The saturation field of the Kondo lattice model on the dimerized zigzag ladder

Spin-½ electrons move on an infinite one-dimensional lattice with sites A and B in each cell. Each site i also has a localized spin ½, labelled i′. Each cell's bonds, with the far end's cell offset in brackets, are of three types:
  α (strong): A–B, with t = 1
  β (weak): B–A(1), with t = 0.3
  γ (second neighbours): A–A(1), B–B(1), with t = −0.3
Each site has four bonds.

  H = −Σ_bonds t T_ij + Σ_sites J_K S_i·S_i′,

with T_ij = Σ_σ (c†_iσ c_jσ + h.c.), n_i = n_i↑ + n_i↓ and S_i the spin at i. Here J_K = 2. There is n = 1 electron per site. A field adds −ω times the total Sᶻ. What is the least ω = ω_c at which the state with all spins up is a ground state?

Bounds are rounded outwards (lower ones down, upper ones up), and Lanczos's values of Δ up. Percentages come from the printed bounds.

A lower bound on ω_c. The polarized state cannot hop, and is an eigenstate of H with energy 0.5 per site. If one flipped spin changes H by Δ, a dilute gas of them wins for ω < −Δ. Apply 3 S⁻_A − S⁻_A′ − 3 S⁻_B + S⁻_B′, summed over the cells R with phase exp(ikR) at k = π. Lanczos's recursion from this state has the diagonal elements −1.6, −1399/3055, ≈−1.4415, ≈−0.65968, ≈−1.2180 and squared couplings 4.888, ≈2.8048, ≈2.6240, ≈2.3385. Numbers marked ≈ are rounded from exact fractions, which the later steps use. Two vectors give Δ ≤ −3.3124, and further ones −3.8276, −4.0262 and −4.1007.
A larger basis has every configuration, up to translation, that H reaches in a few steps from a flip within one site. With 100 of them, the lowest Δ is about −3.638 at k = 0, −3.709 at π/6, −3.859 at π/3, −4.010 at π/2, −4.125 at 2π/3, −4.191 at 5π/6 and −4.211 at π. At k = π the proved bounds are:
steps | configurations | ω_c is at least
1 | 12 | 3.6607
2 | 20 | 4.0342
3 | 28 | 4.1351
4 | 36 | 4.1728
6 | 52 | 4.1987
9 | 76 | 4.2084
12 | 100 | 4.2109
The flip can also fall apart. A hole at k = 0 changes H by at most −2.4000, and a distant down electron at k = π by at most −1.8000, so ω_c ≥ 4.2, which is no better.

An upper bound. Spread the terms of one cell of H − ωSᶻ − μ Σ n_i over equivalent places in a cluster operator h, or in several (I, II, …). The whole is then a positive sum of symmetric copies of these, so if all spins up is lowest in each, it is an exact ground state. The table has the least ω for which this was proved, with each type of term's total shared equally and with the shares optimized. In equal sharing, each of several clusters counts once for every symmetric copy that it has per cell. All sites are equivalent. Sites are named by position, so B1 is site B of cell 1.
row | sites | bonds | equal weights | optimized | excess over 4.2109 | seconds
(a) | A0 B0; B0 A1; A0 A1 | 1α; 1β; 1γ | 9.063 | 4.930 | 17% | 0.5
(b) | A0 B0 A1 | 1α 1β 1γ | 4.661 | 4.306 | 2.3% | 0.3
(c) | A0 B0 A1 B1 | 2α 1β 2γ | 4.333 | 4.282 | 1.7% | 0.5

Row (a), with sites numbered from 1 as listed, has bonds α 12 in I, β 12 in II and γ 12 in III. At ω = 4.93 and μ = 0, take
  h on I = −T_12 + 2(S_1·S_1′ + S_2·S_2′)/2 + 0.001(n_1 + n_2)/2 − 5.13(Sᶻ_1 + Sᶻ_2)/2 − 4.924(Sᶻ_1′ + Sᶻ_2′)/2.
  h on II = −0.3 T_12 + 0.612(S_1·S_1′ + S_2·S_2′)/2 − 0.001(n_1 + n_2)/2 − 1.546(Sᶻ_1 + Sᶻ_2)/2 − 1.507(Sᶻ_1′ + Sᶻ_2′)/2.
  h on III = 0.6 T_12 + 1.388(S_1·S_1′ + S_2·S_2′)/2 − 3.184(Sᶻ_1 + Sᶻ_2)/2 − 3.429(Sᶻ_1′ + Sᶻ_2′)/2.
All spins up has −4.526, −1.3745 and −2.9595. With Sᶻ lower by ½, 1, 3/2, … the lowest levels exceed that by about 0.03, 0.0003, 1.73, 2.22, 4.17, 4.93, 7.52, 10.05 on I; 0.01, 0.0002, 0.52, 0.68, 1.27, 1.51, 2.29, 3.05 on II; 0.02, 0.0002, 1.08, 1.50, 2.83, 3.42, 5.04, 6.61 on III. So ω_c ≤ 4.93.

Row (b) has bonds α 12, β 23, γ 13. At ω = 4.31 and μ = 0.297, take
  h = −T_12 − 0.3 T_23 + 0.6 T_13 + 2.696 S_1·S_1′ + 1.049 S_2·S_2′ + 0.255 S_3·S_3′ + 0.002 n_1 − 0.298 n_2 − 0.298 n_3 − 4.762 Sᶻ_1 − 2.568 Sᶻ_2 − 1.29 Sᶻ_3 − 5.808 Sᶻ_1′ − 2.259 Sᶻ_2′ − 0.553 Sᶻ_3′.
All spins up has −8.214. The levels exceed that by about 0.03, 0.003, 0.12, 0.48, 0.71, 1.94, 2.94, 4.42, 6.74, 8.86, 13.57, 17.24. So ω_c ≤ 4.31. The table's 4.306 has a separate certificate, not shown, with less rounded coefficients.

Row (c) is best, and equal weights reach only 4.333. Result: 4.2109 ≤ ω_c ≤ 4.282. So no larger complex can lie more than 0.0711 per flip below the best of the trial states. The upper bound comes from row (c), by a separate certificate that is not shown.